Thermal magnetization of the spin-½ Ising ferromagnet in a tilted field on the CdSO₄ net at T = 5

The infinite CdSO₄ net has sites A and B in each cell (x,y,z). The bonds are A–A(0,1,0), A–B, A–B(0,0,−1), B–B(1,0,0) and their translates, where a bare letter means cell 0. Each site has Pauli matrices X, Y, Z, and H is the sum of −ZᵢZⱼ over bonds and −Xᵢ − Zᵢ over sites. Bound ⟨Z₁⟩, where spin 1 is on A, in any equilibrium state at temperature T = 5 that has all of H's symmetries.

Bounds are rounded outwards (lower ones down, upper ones up), unless marked "about". Gaps come from the printed numbers.

In equilibrium no local operator a can lower the free energy, which gives the energy–entropy balance ⟨a†[H,a]⟩/T ≥ ⟨a†a⟩ ln(⟨a†a⟩/⟨aa†⟩). The right side is convex, and so at least its tangent (1 + t)⟨a†a⟩ − c⟨aa†⟩ whenever c ≥ eᵗ.

Number the nearby sites 2 = A(0,1,0), 3 = A(0,−1,0), 4 = B, 5 = B(0,0,−1), 6 = A(0,2,0), 7 = B(0,1,0), 8 = B(0,1,−1). Then [H, X₁] = −2iY₁Z₂ − 2iY₁Z₃ − 2iY₁Z₄ − 2iY₁Z₅ − 2iY₁ and [H, Z₁] = 2iY₁, and so on. Symmetry, with complex conjugation, reduces the averages needed below to m₁ = ⟨Z₁⟩, m₂ = ⟨Z₁Z₂⟩, m₃ = ⟨X₁⟩, m₄ = ⟨Z₁Z₄⟩, m₅ = ⟨Z₁Z₂Z₃⟩, m₆ = ⟨Z₁Z₂Z₄⟩, m₇ = ⟨Z₂Z₃⟩, m₈ = ⟨Z₂Z₄⟩, m₉ = ⟨X₁Z₂⟩, m₁₀ = ⟨X₁Z₄⟩, m₁₁ = ⟨Y₁Y₂⟩, m₁₂ = ⟨X₁Z₂Z₃⟩ and m₁₃ = ⟨X₁Z₂Z₄⟩. Each inequality is scaled to whole numbers.

For a lower bound:
a = X₂ + iY₂ + Z₁X₂ + iZ₁Y₂ has ⟨a†a⟩ = 4 − 4m₂, ⟨aa†⟩ = 4 + 8m₁ + 4m₂ and ⟨a†[H,a]⟩ = −16 − 24m₁ + 24m₂ + 8m₃ + 16m₄ + 8m₅ + 16m₆ − 8m₇ − 16m₈, and with t = 1/4, c = 9/7 gives −107 + 192m₁ + 523m₂ + 56m₃ + 112m₄ + 56m₅ + 112m₆ − 56m₇ − 112m₈ ≥ 0.
a = X₂ + iY₂ + Z₂ has ⟨a†a⟩ = 3 − 2m₁ + 2m₃, ⟨aa†⟩ = 3 + 2m₁ − 2m₃ and ⟨a†[H,a]⟩ = −14m₁ + 8m₂ + 2m₃ + 8m₄ − 4m₉ − 4m₁₀, and with t = 1, c = 11/4 gives 45 + 134m₁ + 32m₂ − 182m₃ + 32m₄ − 16m₉ − 16m₁₀ ≥ 0.
a = X₂ + iY₂ − Z₁Z₂ has ⟨a†a⟩ = 3 − 2m₁ − 2m₉, ⟨aa†⟩ = 3 + 2m₁ + 2m₉ and ⟨a†[H,a]⟩ = −4 − 16m₁ + 10m₂ + 8m₃ + 8m₄ + 2m₉ − 2m₁₁ + 2m₁₂ + 4m₁₃, and with t = 1, c = 11/4 gives 29 + 126m₁ + 40m₂ + 32m₃ + 32m₄ + 198m₉ − 8m₁₁ + 8m₁₂ + 16m₁₃ ≥ 0.
a = X₂ + iY₂ − Z₁X₂ − iZ₁Y₂ has ⟨a†a⟩ = 4 − 8m₁ + 4m₂, ⟨aa†⟩ = 4 − 4m₂ and ⟨a†[H,a]⟩ = −24m₁ + 8m₂ + 8m₃ + 16m₄ − 8m₅ − 16m₆ + 8m₇ + 16m₈ − 8m₉, and with t = 1, c = 11/4 gives 15 + 56m₁ − 87m₂ + 8m₃ + 16m₄ − 8m₅ − 16m₆ + 8m₇ + 16m₈ − 8m₉ ≥ 0.
a = X₁X₂ + iX₁Y₂ + iY₁X₂ − Y₁Y₂ has ⟨a†a⟩ = 4 − 8m₁ + 4m₂, ⟨aa†⟩ = 4 + 8m₁ + 4m₂ and ⟨a†[H,a]⟩ = −16 − 16m₁ + 8m₃ + 32m₄ − 16m₅ − 32m₆ + 16m₇ + 32m₈ − 8m₉, and with t = 3/2, c = 9/2 gives 3 + 33m₁ + 5m₂ + m₃ + 4m₄ − 2m₅ − 4m₆ + 2m₇ + 4m₈ − m₉ ≥ 0.
Added with weights 6, 4, 2, 39, 12, these make 217 + 4520m₁ + 13m₂ − 4m₃ + 1536m₄ + 8m₉ − 64m₁₀ − 16m₁₁ + 16m₁₂ + 32m₁₃ ≥ 0. As no m exceeds 1 in size, m₁ ≥ −953/2260, about −0.422.

For an upper bound:
a = X₂ − iY₂ has ⟨a†a⟩ = 2 + 2m₁, ⟨aa†⟩ = 2 − 2m₁ and ⟨a†[H,a]⟩ = 4 + 20m₁ + 8m₂ + 2m₃ + 8m₄, and with t = 2, c = 15/2 gives 49 − 85m₁ + 8m₂ + 2m₃ + 8m₄ ≥ 0.
As no m exceeds 1 in size, m₁ ≤ 67/85, about 0.788.

Imposing this for every a on k connected sites, at 12 equally spaced t up to ±1.1, with stationarity and positive density matrices on k + 1 sites, is a semidefinite program. Gaps are relative to the last interval's midpoint, 0.502.
k | shapes of k sites | unknown averages | m₁ ≥ | m₁ ≤ | gap | time
1 | 1 | 10 | −0.528 | 0.925 | 289% | 0.07 s
2 | 2 | 57 | 0.098 | 0.802 | 140% | 0.3 s
3 | 3 | 495 | 0.244 | 0.759 | 103% | 13 s
The short upper bound above beats the row k = 2, whose grid lacks its t = 2.

At k = 3, the range is [−0.934, 0.980] without the balance inequalities, [−0.932, 0.980] with only the negative t, [0.091, 0.760] with only the positive t, and [0.230, 0.980] with four t up to ±0.9. Leaving out stationarity gives [0.214, 0.765]. At other temperatures, with the t spaced to suit, it is [0.054, 0.069] at T = 20, [0.117, 0.191] at T = 10, [0.036, 0.980] at T = 5/2 and [−0.890, 0.980] at T = 5/4.